Which solvable potential comes closest to a Song–Lin-type potential for bottomonium?

In the continuum in three dimensions, H = −0.2∇² + V(r), in GeV and GeV⁻¹, for two quarks of mass 5, with V(r) = −0.9/√r + 0.5√r. With n radial nodes, bound the levels (n = 0, ℓ = 3), (n = 2, ℓ = 1), (n = 3, ℓ = 0) and (n = 2, ℓ = 3) by pointwise comparison with solvable potentials. Errors, in brackets, are relative to the kinetic energy.

Bounds are rounded outwards (lower ones down, upper ones up). Errors and the gap come from the printed numbers.

Let U be V plus the centrifugal term. If U − W ≥ c everywhere, min–max puts each level above c plus W's level, and U − W ≤ c puts it below. Each c is proved in interval arithmetic, for rounded parameters. Only some of the forms tried are listed. On each side the last is the best, leaving aside any that barely improves on a simpler one. Errors are measured from the middle of the node count's interval.

For n = 0, ℓ = 3, U = −0.9/√r + 0.5√r + 2.4/r², and a validated node count gives 0.74131 < E < 0.74132, with a kinetic energy near 0.353.
- The Coulomb form, W = 0.2[s(s − 1)/r² − b/r], has the level 0.2[−b²/(2n + 2s)²]. With s = 4 and b = 10.5: W = 2.4/r² − 2.1/r and U − W ≥ 1.0463, tightest at r ≈ 3.0. Adding 0.2[−(10.5/8)²] ≈ −0.3445 gives E ≥ 0.701 (11%).
- The Pöschl–Teller form, W = 0.2[α²s(s − 1)/sinh²(αr) − α²b(b + 1) sech²(αr)], has the level 0.2[−α²(b − s − 2n)²] if b > s + 2n. With α = 0.23, s = 3.42 and b = 9.17: W = 0.087564312/sinh²(0.23r) − 0.986679162 sech²(0.23r) and U − W ≥ 1.08811, tightest at r ≈ 2.2 and 4.0. Adding 0.2[−(0.23·5.75)²] ≈ −0.34980 gives E ≥ 0.7383 (0.85%).
- From below, the search found no gain from moving s away from 4 in the Coulomb form.
- The oscillator form, W = 0.2[s(s − 1)/r² + b²r²], has the level 0.2[b(4n + 2s + 1)]. With s = 4 and b = 0.392: W = 2.4/r² + 0.0307328r² and U − W ≤ 0.0787, tightest at r ≈ 3.4. Adding 0.2[0.392·9] ≈ 0.7056 gives E ≤ 0.785 (12%).
- The trigonometric Rosen–Morse form, W = 0.2[s(s − 1)α²/sin²(αr) − bα cot(αr)], has the level 0.2[−b²/(2n + 2s)² + α²(n + s)²] inside a wall at π/α. With α = 0.25, s = 4.83 and b = 11.9: W = 0.23123625/sin²(0.25r) − 0.595 cot(0.25r) and U − W ≤ 0.75558, tightest at r ≈ 4.2. Adding 0.2[1.2075² − (11.9/9.66)²] ≈ −0.01190 gives E ≤ 0.7437 (0.68%).
- From above, the search found no gain from moving s away from 4 in the oscillator form.
The gap is 1.5%. This is how far the two best curves lie from U:
r | 1.7 | 2.4 | 3.2 | 4.2 | 5.4
probability inside r | 2% | 16% | 49% | 84% | 98%
Pöschl–Teller, below | 0.00952 | 0.00034 | 0.00134 | 0.00029 | 0.01447
trigonometric Rosen–Morse, above | 0.00895 | 0.00084 | 0.00137 | 4×10⁻⁶ | 0.00801

For n = 2, ℓ = 1, U = −0.9/√r + 0.5√r + 0.4/r², and a validated node count gives 0.8976 < E < 0.8977, with a kinetic energy near 0.375.
- Coulomb, with s = 2 and b = 10.5: W = 0.4/r² − 2.1/r and U − W ≥ 1.0463, tightest at r ≈ 3.0. Adding 0.2[−(10.5/8)²] ≈ −0.3445 gives E ≥ 0.701 (52%).
- Pöschl–Teller, with α = 0.26, s = 1.52 and b = 9.34: W = 0.010686208/sinh²(0.26r) − 1.305702112 sech²(0.26r) and U − W ≥ 1.0638, tightest at r ≈ 0.92 and 5.1. Adding 0.2[−(0.26·3.82)²] ≈ −0.1973 gives E ≥ 0.866 (8.4%).
- Oscillator, with s = 2 and b = 0.29: W = 0.4/r² + 0.01682r² and U − W ≤ 0.2973, tightest at r ≈ 4.7. Adding 0.2[0.29·13] ≈ 0.7540 gives E ≤ 1.052 (41%).
- Trigonometric Rosen–Morse, with α = 0.28, s = 2.78 and b = 9.01: W = 0.077590912/sin²(0.28r) − 0.50456 cot(0.28r) and U − W ≤ 0.7402, tightest at r ≈ 1.0 and 5.4. Adding 0.2[1.3384² − (9.01/9.56)²] ≈ 0.1806 gives E ≤ 0.921 (6.2%).

For n = 3, ℓ = 0, U = −0.9/√r + 0.5√r, and a validated node count gives 0.9740 < E < 0.9741, with a kinetic energy near 0.386.
- Pöschl–Teller, with α = 0.33, s = 0.69 and b = 8.83: W = −0.004658742/sinh²(0.33r) − 1.890480042 sech²(0.33r) and U − W ≥ 0.9752, tightest at r ≈ 0.31 and 5.1. Adding 0.2[−(0.33·2.14)²] ≈ −0.0997 gives E ≥ 0.875 (26%).
- Oscillator, with s = 1 and b = 0.257: W = 0.0132098r² and U − W ≤ 0.3895, tightest at r ≈ 5.4. Adding 0.2[0.257·15] ≈ 0.7710 gives E ≤ 1.161 (48%).
- Trigonometric Rosen–Morse, with α = 0.3, s = 1.8 and b = 7.02: W = 0.02592/sin²(0.3r) − 0.4212 cot(0.3r) and U − W ≤ 0.732, tightest at r ≈ 0.61 and 5.9. Adding 0.2[1.44² − (7.02/9.6)²] ≈ 0.3078 gives E ≤ 1.040 (17%).

For n = 2, ℓ = 3, U = −0.9/√r + 0.5√r + 2.4/r², and a validated node count gives 1.14016 < E < 1.14017, with a kinetic energy near 0.394.
- Coulomb, with s = 4 and b = 16.2: W = 2.4/r² − 3.24/r and U − W ≥ 1.3561, tightest at r ≈ 4.4. Adding 0.2[−(16.2/12)²] ≈ −0.3645 gives E ≥ 0.991 (38%).
- Pöschl–Teller, with α = 0.16, s = 3.27 and b = 15.2: W = 0.038005248/sinh²(0.16r) − 1.2607488 sech²(0.16r) and U − W ≥ 1.4499, tightest at r ≈ 7.0. Adding 0.2[−(0.16·7.93)²] ≈ −0.3220 gives E ≥ 1.127 (3.3%).
- Oscillator, with s = 4 and b = 0.236: W = 2.4/r² + 0.0111392r² and U − W ≤ 0.4564, tightest at r ≈ 6.0. Adding 0.2[0.236·17] ≈ 0.8024 gives E ≤ 1.259 (30%).
- Trigonometric Rosen–Morse, with α = 0.19, s = 5.22 and b = 15.7: W = 0.159045048/sin²(0.19r) − 0.5966 cot(0.19r) and U − W ≤ 1.00956, tightest at r ≈ 2.1 and 7.0. Adding 0.2[1.3718² − (15.7/14.44)²] ≈ 0.139941 gives E ≤ 1.1496 (2.4%).

By these comparisons, the step from (n = 0, ℓ = 3) up to (n = 2, ℓ = 1) is between 0.122 and 0.183, which proves their order.